Delsarte–Yudin bounds for 95 particles on the sphere S² with the logarithmic repulsion −ln r

N = 95 classical particles lie on the unit sphere in ℝ³, and r is the chord between two. The energy E sums −ln r over all 4465 pairs, and E₀ is its minimum.

Bounds are rounded outwards (lower ones down, upper ones up). Gaps come from the printed bounds, and shares of the gap are rounded so that they add up.

With t = x·y = 1 − r²/2, a pair has f(t) = −½ ln(2 − 2t). The zonal polynomials of S² are P₁ = t, P₂ = (3t² − 1)/2, P₃ = (5t³ − 3t)/2, P₄ = (35t⁴ − 30t² + 3)/8, P₅ = (63t⁵ − 70t³ + 15t)/8, P₆ = (231t⁶ − 315t⁴ + 105t² − 5)/16, P₇ = (429t⁷ − 693t⁵ + 315t³ − 35t)/16, … By the addition theorem, each structure factor S_k = 1 + (2/95) Σ_pairs P_k(t) is a sum of squares. For h = Σ c_k P_k,
E = 4512.5 c₀ − 47.5 h(1) + Σ_pairs (f − h) + 47.5 Σ_(k≥1) c_k S_k,
so E₀ ≥ 4512.5 c₀ − 47.5 h(1) if h ≤ f and c₁, c₂, … ≥ 0.

Where should h touch f? The uniform moments are ⟨t^j⟩ = 0, 1/3, 0, 1/5, 0, 1/7, 0, 1/9, 0, … If S₁ to S_m vanished, a particle's 94 partners would have Σ t^j = 95⟨t^j⟩ − 1 = −1, 92/3, −1, 18, −1, 88/7, −1, 86/9, −1, … up to j = m. Rule m, the Gauss or Radau quadrature for these sums, puts w partners at each root t of a polynomial. As f's derivatives are nonnegative, its Hermite interpolant there is an h ≤ f. Each has c_k ≥ 0, and proves E₀ ≥ 47.5 Σ w f. The last column is the rule's own 1 + Σ w P_(m+1)(t), which no real configuration can make negative. The table skips some m, and its entries are calculated from the unrounded t and w.
m | polynomial | t (w) | f(t) | lower bound | S_(m+1)
1 | 94t + 1 | −0.011 (94) | −0.3519 | −1572 | −46
2 | (t + 1)(279t − 89) | −1 (23.49), 0.319 (70.51) | −0.6931, −0.1545 | −1291 | −51
3 | 273t² + 6t − 89 | −0.582 (46.97), 0.560 (47.03) | −0.5759, 0.06402 | −1142 | −35
4 | (t + 1)(445t² − 166t − 89) | −1 (10.43), −0.298 (48.13), 0.671 (35.43) | −0.6931, −0.4770, 0.2094 | −1081.7 | −37
7 | 553t⁴ + 28t³ − 462t² − 12t + 45 | −0.863 (16.3), −0.349 (30.57), 0.323 (30.59), 0.839 (16.53) | −0.6577, −0.4961, −0.1519, 0.5651 | −1006.7 | −25
12 | degree 7 | −1 (1.9), −0.857 (11.12), −0.548 (17.71), −0.136 (20.8), 0.299 (19.8), 0.671 (14.97), 0.911 (7.7) | −0.6931, −0.6561, −0.5651, −0.4103, −0.1691, 0.2087, 0.8651 | −984.36 | −18
16 | degree 9 | −1 (1.09), −0.917 (6.55), …, 0.496 (13.61), 0.750 (10.32), 0.924 (6.04) | −0.6931, −0.6719, …, −0.003928, 0.3466, 0.9388 | −982.361 | −4.5
17 | degree 9 | −0.974 (3.18), −0.863 (7.26), …, 0.505 (13.19), 0.752 (10.13), 0.924 (6) | −0.6866, −0.6578, …, 0.004677, 0.3513, 0.9403 | −982.336 | 6.9
At m = 18, the rule has a root outside (−1, 1). Rule 17 has S₁₉ = 18, S₂₀ = −6.8, S₂₁ = −5.4, S₂₂ = 2.4, S₂₃ = −1.9.

For an explicit h of degree 7, round the nodes to −0.9, −0.9, −0.3, −0.3, 0.3, 0.3, 0.8, 0.8 (doubled where h is tangent). Calculated unrounded and shown to 5 decimals, f's divided differences are
order 0: −0.6675, −0.6675, −0.47776, −0.47776, −0.16824, −0.16824, 0.45815, 0.45815
order 1: 0.26316, 0.31624, 0.38462, 0.51587, 0.71429, 1.25276, 2.5
order 2: 0.08847, 0.11396, 0.21875, 0.3307, 1.07695, 2.49447
order 3: 0.04247, 0.08733, 0.18658, 0.67841, 2.83504
order 4: 0.03738, 0.08271, 0.44712, 1.96057
order 5: 0.03778, 0.21436, 1.37586
order 6: 0.10387, 0.68324
order 7: 0.3408
h = −0.6675 + 0.26316(t + 0.9) + 0.08847(t + 0.9)² + 0.04247(t + 0.9)²(t + 0.3) + 0.03738(t + 0.9)²(t + 0.3)² + 0.03778(t + 0.9)²(t + 0.3)²(t − 0.3) + 0.10387(t + 0.9)²(t + 0.3)²(t − 0.3)² + 0.3408(t + 0.9)²(t + 0.3)²(t − 0.3)²(t − 0.8)
= −0.34788 + 0.49916t + 0.28193t² + 0.18753t³ − 0.10004t⁴ − 0.0513t⁵ + 0.44467t⁶ + 0.3408t⁷
= −0.21039 + 0.70329 P₁ + 0.34254 P₂ + 0.19679 P₃ + 0.11573 P₄ + 0.06339 P₅ + 0.0308 P₆ + 0.01271 P₇.
Here f − h = (t + 0.9)²(t + 0.3)²(t − 0.3)²(t − 0.8)² f⁽⁸⁾(ξ)/40320 ≥ 0, h(1) = 1.2549 and E₀ ≥ −1009.

Rule 17 violates S₂₀ ≥ 0. Linear programs go further, with h ≤ f proved in interval arithmetic.
degree | k > 17 held at S_k ≈ 0 | nearest shells t (w) with w ≥ 0.01, uncertified | lower bound | next S_k ≤ −0.002 (k ≤ 44) | seconds
20 | 20 | 0.506 (13.14), 0.753 (10.12), 0.924 (6) | −982.335 | S₂₁ = −12 | 0.06
21 | 20, 21 | 0.508 (12.94), 0.753 (10.07), 0.924 (5.99) | −982.331 | S₂₂ = −11 | 0.07
22 | 20, 21, 22 | 0.514 (12.48), 0.754 (9.98), 0.924 (5.98) | −982.325 | S₂₃ = −11 | 0.08
23 | 20, 21, 22, 23 | 0.526 (11.15), 0.755 (9.84), 0.924 (5.97) | −982.318 | S₂₄ = −10 | 0.06
44 | 20, 21, 22, 23, 24, 25, 26, 27, 28, 29, 33, 34, 35, 39, 40, 41, 42, 43, 44 | 0.712 (5.41), 0.778 (5.49), 0.924 (5.87) | −982.284 | – | 0.2

The best of 1000 numerical descents has, numerically, the point group C2, 48 kinds of site and the Delaunay coordinations 5 (×12), 6 (×83), with t from −1 to 0.936. Its verified energy gives −982.284 ≤ E₀ ≤ −982.102. Random positions average −862.4, so the correlation energy (the amount that the upper bound saves) is 119.7. Relative to the correlation energy, the gap is 493% at degree 1, 258% at 2, 134% at 3, 83% at 4, 21% at 7, 1.9% at 12, 0.22% at 16, 0.20% at 17, 0.19% at 20, 0.19% at 21, 0.19% at 22, 0.18% at 23 and 0.15% at 44.

Of the remaining gap of 0.182, Σ (f − h) supplies 35.5% (all shares are uncertified, and from unrounded values). Here the trial's pairs are assigned to the relaxed optimum's nearest shell in t, for the first 7 of 19:
r | partners, relaxed | partners, trial | share of gap
0.389 | 5.87 | 5.87 | 32.0%
0.666 | 5.49 | 5.52 | 2.6%
0.759 | 5.41 | 5.71 | 0.3%
0.986 | 8.95 | 7.41 | 0.1%
1.057 | 3.10 | 4.06 | under 0.1%
1.124 | 2.67 | 3.87 | under 0.1%
1.272 | 10.0 | 7.35 | under 0.1%
The S_k supply 64.5%, with 29.1% from those that the next table leaves out. Forbidding P_k at degree 44 adds the last column to the relative gap. A 0 means zero within the solvers' tolerance.
k | c_k | relaxed S_k | trial S_k | share of gap | loss
1 | 0.735 | 0 | 0 | 0% | 1400%
2 | 0.392 | 0 | 2.6×10⁻⁶ | under 0.1% | 414%
13 | 0.00728 | 0 | 0.046 | 8.8% | 1.4%
15 | 0.00202 | 0 | 0.033 | 1.7% | 0.34%
16 | 0.000819 | 0 | 0.36 | 7.7% | 0.071%
17 | 0.000208 | 0 | 2.9 | 15.9% | 0.0017%
18 | 0 | 15 | 9.0 | 0% | 0
19 | 0 | 0.54 | 1.4 | 0% | 0
20 | 0.000106 | 0 | 0.47 | 1.3% | 0.020%

No slack term can exceed the gap, so a ground state has every r ≥ 0.17 (by interval bounds on the last f − h; the trial's least is 0.359) and S₁ ≤ 0.182/(47.5c₁) ≤ 0.0053, or |Σx| ≤ 0.71.